Sharing the kinetic energy among the terms of the potential −10/√r + √r

In the continuum in three dimensions, H = −∇² + V(r) (ħ = 1, mass ½), with V(r) = −10/√r + √r. Bound the lowest level E for ℓ = 0, ℓ = 2 and ℓ = 4 by splitting H into two one-term problems. Errors, in brackets, are relative to the kinetic energy.

Bounds are rounded outwards (lower ones down, upper ones up), and the scaled levels ε are rounded down. Errors come from the printed numbers.

Give each term a share x of T = −∇². The lowest level of a sum is at least the sum of the lowest levels, which by scaling are 10^(4/3) ε/x^(1/3) for −10/√r and x^(1/5) ε for √r. Each ε is the level for coefficients of unit size. It depends on λ, where the centrifugal term is (λ² − ¼)/r². Validated node counts bound ε from below. The best shares make ⟨T⟩ equal in the pieces' own ground states. Next, λ²/r² can have its own shares y, so that a piece's kinetic part is proportional to x(−d²/dr² − 1/(4r²)) + yλ²/r², and its own λ is λ√(y/x). The best y make the pieces agree on ⟨1/r²⟩ too. Moments are uncertified, as is a piece's slack, which is its energy in the true state minus its lowest level. Errors are measured from the middle of the true level's interval.

For ℓ = 0, λ = 0.5, and the true level has −8.58290 < E < −8.58289, ⟨T⟩ ≈ 3.42 and ⟨1/r²⟩ ≈ 6.01. With ε = −0.438042 and 1.83339, equal shares give −11.890 + 1.596, or E ≥ −10.30 (50%), and ⟨T⟩ ≈ 7.93 and 0.638. Shares 0.9387 and 0.0613 give −9.63844 + 1.04893, or E ≥ −8.5896 (0.20%), with ⟨T⟩ ≈ 3.42 and 3.42, and ⟨1/r²⟩ ≈ 6.07 and 5.21. With both kinds of share:
term | x | y | own λ | ε | level | ⟨1/r²⟩ | share of slack
−10/√r | 0.926 | 0.9547 | 0.50769 | −0.436062 | −9.63854 | 6.02 | 9%
√r | 0.074 | 0.0453 | 0.39120 | 1.77116 | 1.05221 | 6.02 | 91%
This sums to E ≥ −8.5864 (0.10%), so y removes 48% of the error. The radial function exp(−½r/b) has ⟨H⟩ ≈ 0.25/b² − 6.6467/√b + 1.66168√b. At b = 0.271 that is 3.4041 − 12.7680 + 0.8650, so E ≤ −8.498 (2.5%). The radial function exp(−½(r/b)^1.3) has ⟨H⟩ ≈ 0.5889915/b² − 8.274525/√b + 1.30981√b. At b = 0.415 that is 3.41990 − 12.84455 + 0.84379, so E ≤ −8.5808 (0.061%).

For ℓ = 2, λ = 2.5, and the true level has −3.2081985 < E < −3.2081984, ⟨T⟩ ≈ 2.08 and ⟨1/r²⟩ ≈ 0.264. With ε = −0.221506 and 2.65756, equal shares give −6.013 + 2.314, or E ≥ −3.70 (24%), and ⟨T⟩ ≈ 4.01 and 0.925. Shares 0.818 and 0.182 give −5.10271 + 1.89015, or E ≥ −3.2126 (0.21%), with ⟨T⟩ ≈ 2.08 and 2.08, and ⟨1/r²⟩ ≈ 0.267 and 0.252. With both kinds of share:
term | x | y | own λ | ε | level | ⟨1/r²⟩
−10/√r | 0.75 | 0.835 | 2.6379 | −0.215208 | −5.103146 | 0.264
√r | 0.25 | 0.165 | 2.0310 | 2.49955 | 1.894305 | 0.263
This sums to E ≥ −3.20885 (0.031%), so y removes 85% of the error. The radial function r² exp(−½(r/b)^1.3) has ⟨H⟩ ≈ 0.8979476/b² − 5.5145115/√b + 1.869018√b. At b = 0.657 that is 2.0802726 − 6.8033743 + 1.5149426, so E ≤ −3.208159 (0.0019%).

For ℓ = 4, λ = 4.5, and the true level has −1.332629 < E < −1.332628, ⟨T⟩ ≈ 1.77 and ⟨1/r²⟩ ≈ 0.0763. With ε = −0.159171 and 3.21233, equal shares give −4.321 + 2.796, or E ≥ −1.53 (11%), and ⟨T⟩ ≈ 2.88 and 1.12. Shares 0.719 and 0.281 give −3.82784 + 2.49208, or E ≥ −1.3358 (0.18%), with ⟨T⟩ ≈ 1.77 and 1.77, and ⟨1/r²⟩ ≈ 0.0771 and 0.0744. With both kinds of share:
term | x | y | own λ | ε | level | ⟨1/r²⟩
−10/√r | 0.62 | 0.733 | 4.8929 | −0.151509 | −3.8280230 | 0.0764
√r | 0.38 | 0.267 | 3.7720 | 3.02788 | 2.4951426 | 0.0762
This sums to E ≥ −1.33289 (0.015%), so y removes 92% of the error. The radial function r⁴ exp(−½(r/b)^1.3) has ⟨H⟩ ≈ 1.11556925/b² − 4.54411101/√b + 2.2418834√b. At b = 0.793 that is 1.7739859 − 5.1028446 + 1.9964094, so E ≤ −1.33244 (0.011%).